Whole electrons as constraints: H₂CBH as the B–C bond stretches, (6e, 7o)

The model geometry is planar C2v, with these bond lengths in Å: B–C 1.39; B–H1 1.19; C–H2, C–H3 1.09. Angles: C–B–H1 180°, H2–C–B 122°. From there B–C is set to r = 1.39, 2.8, 3.5 and 4.4 Å, the pieces moving rigidly. At each point H is the Coulomb Hamiltonian of 6 electrons in the 7 active orbitals of a ¹A₁ CASSCF/cc-pVDZ solution, with 4 inner orbitals (3 a₁, 1 b₂) kept full. This finite model is defined by its integrals in double precision, and its lower bounds say nothing about the continuum.

The active orbitals are rotated to diagonalize their Löwdin population on one side of the bond, A (B and H1), assigned to A if that exceeds ½, and made natural within each side. At 4.4 Å, A has orbitals 1, 2, 3, 4 and 5 of these (C2v labels), where outer means beyond the valence shells:
1 (a₁): σ(B–H1); H1 1s 46%, B 2s 37%
2 (a₁): on B; B 2p 51%, B 2s 46%
3 (b₁): B 2pπ
4 (a₁): σ*(B–H1); H1 1s 49%, B 2p 32%
5 (b₂): partly outer
6 (b₁): C 2pπ
7 (a₁): on C; C 2p 75%, C 2s 22%

E(r) is H's lowest singlet eigenvalue, in millihartree (mEh) from −64.296 hartree, and the stretching energy is E(4.4 Å) − E(1.39 Å). Do the density-matrix lower bounds share out fractions of an electron, and what does it buy to forbid that?

Energy bounds are rounded outwards (lower ones down, upper ones up). The gaps and percentages that follow come from the printed numbers.

⟨H⟩ is linear in the one- and two-electron density matrices (the moments), so its minimum under conditions that every state obeys is a lower bound, here certified in interval arithmetic. The minimizing moments are called the optimum. With annihilators a, occupations n = a†a and their total N, ⟨B†B⟩ ≥ 0 for any linear combination B of monomials aa (D), a†a† (Q) or a†a (G). For aaa (T1) or a†aa (T2), the three-electron terms cancel in ⟨B†B + BB†⟩ ≥ 0. The moments are spin-invariant, and obey the sum rules ⟨X(N − 6)⟩ = ⟨XS_z⟩ = 0 for X = 1 or a†a.

A count K, meaning a sum of occupations with integer coefficients, has integer eigenvalues, so ⟨(K − j)(K − j − 1)⟩ ≥ 0 for every whole j. This cut is linear in the moments. It says that if ⟨K⟩ has the fractional part f, then K's variance is at least f(1 − f), where G only asks for 0.

Full CI gives a numerically exact trial state Ψ, and a stretching energy of 245.17 mEh. Each lower bound below is followed by its gap to the trial energy, as a share of that. N_A counts the active electrons on A, and is listed by its mean and variance (rounded and uncertified).
r | E ≤ | N_A in Ψ | E ≥ by DQG | its N_A | E ≥ by DQG+T1+T2 | its N_A
1.39 Å | −0.240 | 3.794, 0.655 | −7.12 (2.8%) | 3.796, 0.637 | −0.358 (0.048%) | 3.794, 0.654
2.8 Å | 224.727 | 4.000, 0.118 | 212.80 (4.9%) | 3.994, 0.117 | 223.902 (0.34%) | 3.997, 0.117
3.5 Å | 242.531 | 4.004, 0.018 | 234.92 (3.1%) | 4.000, 0.021 | 242.290 (0.098%) | 4.003, 0.019
4.4 Å | 244.930 | 4.001, 0.001 | 238.87 (2.5%) | 4.000, 0.002 | 244.888 (0.017%) | 4.000, 0.001
At 4.4 Å neither optimum clearly breaks the cut for N_A, but other counts can still be too sharp.

At 4.4 Å, Ψ has the leading weights |2110011⟩ 0.983, |0112011⟩ 0.0053, |0110211⟩ 0.0051, |1111011⟩ 0.0027 (digits are occupations), and the mean occupations 1.97, 1.00, 1.00, 0.02, 0.01, 1.00, 1.00. The DQG optimum has 1.97, 1.10, 0.90, 0.02, 0.02, 0.91, 1.09. A search over coefficients 0 and ±1 now adds, at first one at a time, cuts that are violated by over 0.001 (n with no arrow counts both spins). Each line describes the optimum under the cuts above it, only the first few are shown, and a sum marked ≈ was taken before rounding. From DQG, each line's cut is the best of up to six tried.

From DQG, where E ≥ 238.87:
K = n₃ + n₆ has the mean 0.900 + 0.910 ≈ 1.810 and, from its terms' variances and covariances, the variance 0.098 + 0.104 + 2(−0.095) ≈ 0.011, below 0.810×0.190 = 0.154 (in Ψ, 2.000 and 0.000). Imposing ⟨(K − 1)(K − 2)⟩ ≥ 0 gives E ≥ 239.00, with 2.1% of the gap closed.
K = n₂ + n₃ + n₆ − n₁ − n₄ − n₅↑ has the mean 0.920 and the variance 0.040, below 0.920×0.080 = 0.074 (in Ψ, 1.007 and 0.015). Imposing ⟨K(K − 1)⟩ ≥ 0 gains next to nothing.
K = n₂↑ + n₄↑ + n₅↓ − n₄↓ − n₅↑ has the mean 0.543 and the variance 0.236, below 0.543×0.457 = 0.248 (in Ψ, 0.501 and 0.254). Imposing ⟨K(K − 1)⟩ ≥ 0 gives E ≥ 239.34, with 7.8% of the gap closed so far.
K = n₂ − n₁↑ has the mean 0.084 and the variance 0.064, below 0.084×0.916 = 0.077 (in Ψ, 0.015 and 0.019). Imposing ⟨K(K − 1)⟩ ≥ 0 gives E ≥ 239.55, with 11% of the gap closed so far.

From DQG+T1+T2, where E ≥ 244.888:
K = n₃ + n₆ has the mean 1.9973 and the variance 0.0015, below 0.9973×0.0027 = 0.0027 (in Ψ, 2.0000 and 0.0000). Imposing ⟨(K − 1)(K − 2)⟩ ≥ 0 gives E ≥ 244.890, with 4.8% of the gap closed.

At 2.8 Å, the orbitals are 1 [σ(B–H1), a₁], 2 [on B, a₁], 3 [B 2pπ, b₁], 4 [σ*(B–H1), a₁], 5 [partly outer, b₂], 6 [C 2pπ, b₁] and 7 [on C, a₁], with the first 5 on A. Ψ has the leading weights |2110011⟩ 0.856, |2210010⟩ 0.051, |2010012⟩ 0.049, |2100021⟩ 0.0084, and the mean occupations 1.97, 1.01, 0.99, 0.02, 0.01, 1.01, 0.99. The DQG optimum has 1.96, 1.04, 0.94, 0.03, 0.02, 1.00, 1.00.

From DQG, where E ≥ 212.80:
K = n₂ + n₄↑ + n₇ − n₃ − n₆ has the mean 1.044 + 0.013 + 1.001 − 0.945 − 1.005 ≈ 0.109 and, from its terms' variances and covariances, the variance 0.139 + 0.013 + 0.132 + 0.065 + 0.048 + 2(−0.006 − 0.129 + 0.039 − 0.030 − 0.001 − 0.002 − 0.001 − 0.036 + 0.031 − 0.053) ≈ 0.020, below 0.109×0.891 = 0.097 (in Ψ, 0.020 and 0.059). Imposing ⟨K(K − 1)⟩ ≥ 0 gives E ≥ 212.93, with 1.1% of the gap closed.
K = n₁↑ + n₃ + n₅↓ + n₆ has the mean 2.941 and the variance 0.029, below 0.941×0.059 = 0.056 (in Ψ, 2.986 and 0.021). Imposing ⟨(K − 2)(K − 3)⟩ ≥ 0 gives E ≥ 213.17, with 3.1% of the gap closed so far.
K = n₂↑ + n₃↑ + n₄↑ + n₅↓ + n₆↑ + n₇↑ − n₂↓ − n₃↓ − n₄↓ − n₅↑ − n₇↓ has the mean 0.503 and the variance 0.236, below 0.503×0.497 = 0.250 (in Ψ, 0.503 and 0.252). Imposing ⟨K(K − 1)⟩ ≥ 0 gives E ≥ 213.31, with 4.3% of the gap closed so far.
K = n₅↑ + n₇↑ − n₅↓ has the mean 0.5008 and the variance 0.2449, below 0.5008×0.4992 = 0.2500 (in Ψ, 0.4973 and 0.2500). Imposing ⟨K(K − 1)⟩ ≥ 0 gives E ≥ 213.42, with 5.2% of the gap closed so far.
K = n₂↑ + n₆↑ + n₇↑ has the mean 1.5216 and the variance 0.2463, below 0.5216×0.4784 = 0.2495 (in Ψ, 1.5052 and 0.2526). Imposing ⟨(K − 1)(K − 2)⟩ ≥ 0 gives E ≥ 213.49, with 5.8% of the gap closed so far.

The lower bounds after up to 48 such cuts each (at most 12 a round), with the share of each gap that the cut for N_A alone closes, and that all of them close (– if the search found none violated by over 0.001 at the start, or there was no gap):
r | DQG and cuts | N_A alone | all cuts | DQG+T1+T2 and cuts | N_A alone | all cuts
1.39 Å | −7.08 (2.8%) | – | 0.6% | −0.358 (0.048%) | – | –
2.8 Å | 213.51 (4.6%) | – | 6.0% | 223.902 (0.34%) | – | –
3.5 Å | 235.70 (2.8%) | – | 10% | 242.305 (0.092%) | – | 6.2%
4.4 Å | 239.79 (2.1%) | – | 15% | 244.890 (0.016%) | – | 4.8%

At 4.4 Å, DQG with cuts (3.9 s, the whole search included) is still looser than DQG+T1+T2 without (0.9 s). In this orbital space the stretching energy is at least 238.87 − (−0.240) = 239.11 mEh by DQG, and at least 244.890 − (−0.240) = 245.13 by DQG+T1+T2 and cuts.